Two-orbital bosons with pair exchange on the two-leg ladder at filling 1

Each site of the infinite two-leg ladder holds any number of bosons a and b, with n = n_a + n_b. A site has 2 leg bonds and 1 rung bond.
H = −Σ_leg K_ij − 2 Σ_rung K_ij + Σ u_i, with K_ij = a_i†a_j + b_i†b_j + h.c. and u = (25/8)n(n − 1) − (5/8)(a†² + b†²)(a² + b²).
Bound e, the lowest energy per site at mean density ⟨n⟩ = 1.

Bounds and percentage ranges are rounded outwards (lower ends down, upper ends up). Gaps and other percentages come from the printed numbers.

Anderson's bound writes H as a sum of overlapping cluster Hamiltonians h, each at least its lowest level. Single bonds need no chemical potential here. Each h conserves N = Σ n, so small N can be diagonalized (levels at or near the minimum are rounded down, to certified floors). For the tail of large N, h is bounded by a sum of one-site floors, since ±K_ij ≤ n_i + n_j, and (a†² + b†²)(a² + b²) ≤ n² gives u ≥ −(25/8)n + (5/2)n².
A leg bond has h = −K₁₂ + ¼(u₁ + u₂). On |b, b⟩, |a, b⟩, |a, a⟩, |b², 0⟩, |ab, 0⟩, |a², 0⟩ (symmetrized) it is [0, 0, 0, −2, 0, 0; 0, 0, 0, 0, −2, 0; 0, 0, 0, 0, 0, −2; −2, 0, 0, 5/4, 0, −5/16; 0, −2, 0, 0, 25/16, 0; 0, 0, −2, −5/16, 0, 5/4]. For N = 0…4 the lowest levels are 0, −1, −1.5855, −1.486, −0.923. For whole n the floor is 0.625n² − 1.78125n ≥ n − 3.0625 on each end, so h ≥ N − 6.125, which is at least −1.125 from N = 5 on.
A rung bond has 2 times the h of a leg bond.
So e ≥ −1.5855 + 1/2 × (−3.171) ≥ −3.171.

For the star of bonds around a site, let h be 0.6u + 0.23n at the centre, plus the mean of 0.18u + 0.5n − K over its 2 leg neighbours, plus 0.22u + 0.35n − K for its rung neighbour. For N = 0…9 the lowest levels are 0, −0.953, −1.454, −1.599, −1.6025, −1.384, −1.027, −0.453, 0.258, 1.189. For whole n the floor is 1.5n² − 3.645n ≥ n − 3.29 on the centre, 0.225n² − 0.53125n ≥ n − 2.56875 on each of 2 tips and 0.55n² − 1.3375n ≥ n − 2.475 on one tip, so h ≥ N − 10.9025, which is at least −0.9025 from N = 10 on. The stars add up to H with u replaced by u + 1.08n, so e ≥ −1.08 − 1.6025 ≥ −2.683.

Trial states bound e from above. The best Gutzwiller product of one-site states that was found has probabilities P(0), P(1), … ≈ 0.248, 0.529, 0.199, 0.023, 0.001, <0.001, … with a condensate amplitude of 0.94. From its unrounded amplitudes, on-site energy 1.289 and hopping −3.5549 give e ≤ −2.265. Products of clusters of 2 sites, holding all the rung bonds, give −2.340. Matrix-product states of bond dimension 2, 4 and 8 give −2.388, −2.426 and −2.442.

In the table, a cluster's bonds first have equal weights within a class, each with its share of its ends. Then each u, n and bond gets its own weight. The chemical potential is optimized for every entry. Sectors up to the listed N (lower for a row's smaller clusters) are certified one by one, on symmetric states, which hold the lowest level by Perron–Frobenius. Gaps from the reweighted bounds to −2.442 are relative to T = 3.59, the size of the hopping energy in the matrix-product state.
clusters | sites | N ≤ | states in the largest sector | e ≥ (equal) | e ≥ (reweighted) | gap | seconds
bonds | 2, 2 | 18 | 670 | −3.171 | −3.171 | 20% | 0.9
pairs of adjacent bonds of one class + rung bonds | 3, 2 | 8 | 671 | −2.985 | −2.955 | 14% | 0.4
stars | 4 | 10 | 10256 | −2.691 | −2.683 | 6.7% | 2
4-rings | 4 | 10 | 4904 | −2.697 | −2.697 | 7.1% | 0.4

Once averaged over the lattice's symmetries, a state has the same ⟨n⟩, ⟨u⟩ and ⟨K⟩ throughout each class, and reweighting exploits that. The optimum of the equally weighted stars has these uncertified averages:
part | averages | its best share of the class's u or K
α: 1 site of degree 3 | ⟨n⟩ = 1.00, ⟨u⟩ = 1.09 | 0.60
β: 2 sites of degree 1 | ⟨n⟩ = 1.00, ⟨u⟩ = 0.92 | 0.18
γ: 1 site of degree 1 | ⟨n⟩ = 1.01, ⟨u⟩ = 1.00 | 0.22
2 leg bonds α–β | ⟨K⟩ = 1.82 | 1.00
1 rung bond α–γ | ⟨K⟩ = 1.89 | 1.00
After reweighting, ⟨u⟩ = 1.03 on sites, ⟨K⟩ = 1.83 on leg bonds and ⟨K⟩ = 1.88 on rung bonds. Leaving the weights of n or of u unoptimized gives −2.684 or −2.691. With all weights free, also making equivalent sites agree on every P(n) up to n = 4 adds nothing visible. At the reweighted optimum (−2.683) the 4-site cluster has N = 4, and P(n) ≈ 0.224, 0.566, 0.197, 0.013, <0.001, … on a site of degree 3, against 0.233, 0.552, 0.198, 0.017, <0.001, … in the matrix-product state. Thus −2.683 ≤ e ≤ −2.442, and the Gutzwiller bound is too high by 4.9% to 12% of T.

With the hopping scaled by s, using reweighted stars:
s | e ≥ | Gutzwiller e ≤
1/4 | −0.238 | −0.039
1/2 | −0.918 | −0.612
3/4 | −1.771 | −1.400
5/4 | −3.623 | −3.170
3/2 | −4.580 | −4.098
2 | −6.520 | −5.995
As e is concave in s, the true hopping energy at s = 1 is at least (−6.52 + 2.442)/1 = −4.078 and at most (−2.442 + 0.918)/0.5 = −3.048.